Classical Heisenberg spins on the Shastry–Sutherland lattice, with J₁, J₂, J₃, J₄ and J₆

The infinite Shastry–Sutherland lattice has sites (1,−2), (−2,−1), (2,1), (−1,2), repeated with periods (6,0) and (0,6), with metric R² = x² + y². Each site has a classical unit vector S in three dimensions, and H = Σ J Sᵢ·Sⱼ, counting each pair once, with couplings labelled by symmetry class.

class | R² | example | pairs per site
1 | 8 | (4,−1) to (2,1) | 1/2
2 | 10 | (2,1) to (−1,2) | 2
3 | 20 | (−2,−1) to (2,1) | 1
4 | 32 | (1,−2) to (5,2) | 1/2
6 | 36 | (−4,1) to (2,1) | 2

Bound the ground-state energy per site, E₀, for (J₁, J₂, J₃, J₄, J₆) = (−5, −2, 2, 1, −1), (−10, 2, 10, −3, 9), (20, 10, −4, 6, −5) and (−6, −1, −4, 2, 2).

Decimal bounds are rounded outwards (lower ones down, upper ones up). Gaps come from the printed bounds.

The Luttinger–Tisza method relaxes |S| = 1 on every site to ⟨|S|²⟩ = 1 on average. The energy is then a quadratic form in Fourier modes, so E₀ ≥ min λ(k), where λ is the lowest eigenvalue of Λ = ½ Σ J e^(ik·r), summed over the separations r from one sublattice to another. Here k·r = ux + vy, and the sublattices are those of (2,1), (1,−2), (−1,2) and (−2,−1). The nonzero upper entries are
Λ₁₁ = Λ₂₂ = Λ₃₃ = Λ₄₄ = J₆(cos 6u + cos 6v)
Λ₁₂ = Λ₃₄ = (1/2)J₂(e^(i(−u+3v)) + e^(i(−u−3v)))
Λ₁₃ = Λ₂₄ = (1/2)J₂(e^(i(3u+v)) + e^(i(−3u+v)))
Λ₁₄ = (1/2)J₁ e^(i(2u−2v)) + (1/2)J₃(e^(i(2u+4v)) + e^(i(−4u−2v))) + (1/2)J₄ e^(i(−4u+4v))
Λ₂₃ = (1/2)J₁ e^(i(−2u−2v)) + (1/2)J₃(e^(i(4u−2v)) + e^(i(−2u+4v))) + (1/2)J₄ e^(i(4u+4v))

Symmetric points of the zone, with some exact eigenvalues, are:
k₁ = (0°, 0°): (4J₆ − J₁ − 2J₃ − J₄)/2 (×2), (J₁ − 4J₂ + 2J₃ + J₄ + 4J₆)/2, (J₁ + 4J₂ + 2J₃ + J₄ + 4J₆)/2
k₂ = (30°, 0°)
k₃ = (30°, 30°): (J₁ − 2J₃ + J₄ − 4J₆)/2 (×2), (2J₃ − J₁ − J₄ − 4J₆)/2 (×2)

For (−5, −2, 2, 1, −1), in terms of each class's mean C = ⟨Sᵢ·Sⱼ⟩, the energy per site is E = −(5/2)C₁ − 4C₂ + 2C₃ + (1/2)C₄ − 2C₆ ≥ −11. A squared sum of the spins a, b, c, … of a cluster is never negative, and averaging it over the cluster's symmetry images constrains these means. Brackets give the classes of its pairs. Elaborate squares can do better than simple ones, but are listed only where they match the best bound from λ.
On the triangle a (1,−2), b (−1,2), c (1,4) [bc in class 1; ab in 3; ac in 6], ⟨|2c − a − b|²⟩ = 6 − 4C₁ + 2C₃ − 4C₆, so L₁ = 3 − 2C₁ + C₃ − 2C₆ ≥ 0.
On the triangle a (1,−2), b (2,1), c (5,2) [ab, bc in 2; ac in 4], ⟨|a − 2b + c|²⟩ = 6 − 8C₂ + 2C₄, so L₂ = 3 − 4C₂ + C₄ ≥ 0.
On the square a (1,−2), b (−2,−1), c (2,1), d (−1,2) [ab, ac, bd, cd in 2; ad, bc in 3], ⟨|b + c − a − d|²⟩ = 4 − 8C₂ + 4C₃, so L₃ = 1 − 2C₂ + C₃ ≥ 0. So E + 6 = L₁ + (1/2)L₂ + L₃ + (1/2)(1 − C₁) ≥ 0.
In floating point, λ = −6, −3.6056, −2 at the symmetric points. The least found is −6, at k₁.
Collinear spins at azimuth k·r + φ on the site at r (one φ for each sublattice), with k = (0°, 0°), φ = (0°, 0°, 0°, 0°), all at polar angle 90° (as whenever none is given), have C = (1, 1, 1, 1, 1) and E = −6. So E₀ = −6. Relative to the size of the upper bound, the gaps were 83% (bonds) and 0 (squares).

For (−10, 2, 10, −3, 9), E = −5C₁ + 4C₂ + 10C₃ − (3/2)C₄ + 18C₆ ≥ −77/2.
On the sites of L₃, ⟨|a + b + c + d|²⟩ = 4 + 8C₂ + 4C₃, so L₄ = 1 + 2C₂ + C₃ ≥ 0. So E + 69/2 = 2L₄ + 5(1 − C₁) + 8(1 + C₃) + (3/2)(1 − C₄) + 18(1 + C₆) ≥ 0.
Here λ = 29/2, −4.0311, −69/2 at the symmetric points. The least found is −69/2, at k₃.
Coplanar spins with k = (30°, 30°), φ = (0°, 180°, −60°, 0°) have C = (1, 0, −1, 1, −1) and E = −69/2. So E₀ = −69/2. The gaps were 12% (bonds) and 0 (squares). The lower bound used only ⟨|S|²⟩ = 1, so it holds for every mode. The uniform mode has eigenvalue 51/2, so at magnetization M, E ≥ −69/2 + 60M², and a field h ≥ 120, which adds −hM, saturates the spins.

For (20, 10, −4, 6, −5), E = 10C₁ + 20C₂ − 4C₃ + 3C₄ − 10C₆ ≥ −47.
On a (1,−2), b (2,1), c (−1,2), d (1,4) [cd in 1; ab, bc, bd in 2; ac in 3; ad in 6], L₅ = ⟨|b + c + 2d − a|²⟩ = 7 + 4C₁ + 4C₂ − 2C₃ − 4C₆ ≥ 0.
On (1,−2), (−1,2), (5,2) [ab in 3; ac in 4; bc in 6], ⟨|a + b − 2c|²⟩ = 6 + 2C₃ − 4C₄ − 4C₆, so L₆ = 3 + C₃ − 2C₄ − 2C₆ ≥ 0.
On the sites of L₅, ⟨|b + c + d − a|²⟩ = 4 + 2C₁ + 2C₂ − 2C₃ − 2C₆, so L₇ = 2 + C₁ + C₂ − C₃ − C₆ ≥ 0.
On the rhombus a (1,−2), b (4,−1), c (2,1), d (5,2) [bc in 1; ab, ac, bd, cd in 2; ad in 4], ⟨|a + b + c + d|²⟩ = 4 + 2C₁ + 8C₂ + 2C₄, so L₈ = 2 + C₁ + 4C₂ + C₄ ≥ 0. So E + 89/4 = (5/4)L₅ + (1/6)L₆ + (5/3)L₇ + (10/3)L₈ + 3(1 − C₆) ≥ 0.
Here λ = −21, −12.2066, −7 at the symmetric points. The least found is −21.2362, at k = (4.3°, 0°). A grid of N steps along each reciprocal period misses at most B(2π/N)²/8, where B sums bounds on Λ's second derivatives in those phases. With B = 68/3, the grids N = 8, 64, 8192 (refined only where needed, in interval arithmetic) have the least λ = −21, −21.2324, −21.236197, and so prove E₀ ≥ −22.8, −21.260, −21.2362.
Coplanar spins with k = (0°, −4.3°), φ = (0°, 180°, −123.7°, 56.3°) have C = (0.42420, −0.79521, 0.60012, 0.77605, 0.95016) and E ≤ −21.2361. So −21.2362 ≤ E₀ ≤ −21.2361. The gaps were 121% (bonds), 4.8% (squares) and 0.00047% (Luttinger–Tisza, all from the grid and rounding).

For (−6, −1, −4, 2, 2), E = −3C₁ − 2C₂ − 4C₃ + C₄ + 4C₆ ≥ −14.
On the sites of L₁, L₉ = ⟨|a − b + c|²⟩ = 3 − 2C₁ − 2C₃ + 2C₆ ≥ 0.
On a (1,−2), b (−1,2), c (5,2), d (1,4) [bd in 1; ab, cd in 3; ac in 4; ad, bc in 6], ⟨|a − b − c + d|²⟩ = 4 − 2C₁ − 4C₃ − 2C₄ + 4C₆, so L₁₀ = 2 − C₁ − 2C₃ − C₄ + 2C₆ ≥ 0.
On the sites of L₂, L₁₁ = ⟨|a − b + c|²⟩ = 3 − 4C₂ + 2C₄ ≥ 0. So E + 15/2 = L₉ + L₁₀ + (1/2)L₁₁ + (1 + C₄) ≥ 0.
Here λ = −4, −4.1231, −6 at the symmetric points. The least found is −6.7916, at k = (21.3°, 21.3°). With B = 25/3, the grids N = 8, 64, 8192 have the least λ = −6.7639, −6.7904, −6.79157, and so prove E₀ ≥ −7.41, −6.8005, −6.7916. The eigenvector there would need |S|² = (0.05, 1.95, 1.95, 0.05) on the sublattices.
Coplanar spins with k = (30°, 30°), φ = (0°, 0°, −60°, 180°) have C = (−1, 0, 1, −1, −1) and E = −6. Noncoplanar spins, optimized in the 36-site cell with periods (18,0), (0,18) (directions not listed), have C = (0.3337, 0.1192, 0.6345, −0.9338, −0.4978) and E ≤ −6.7025. So −6.7916 ≤ E₀ ≤ −6.7025. The gaps were 109% (bonds), 12% (squares) and 1.3% (Luttinger–Tisza).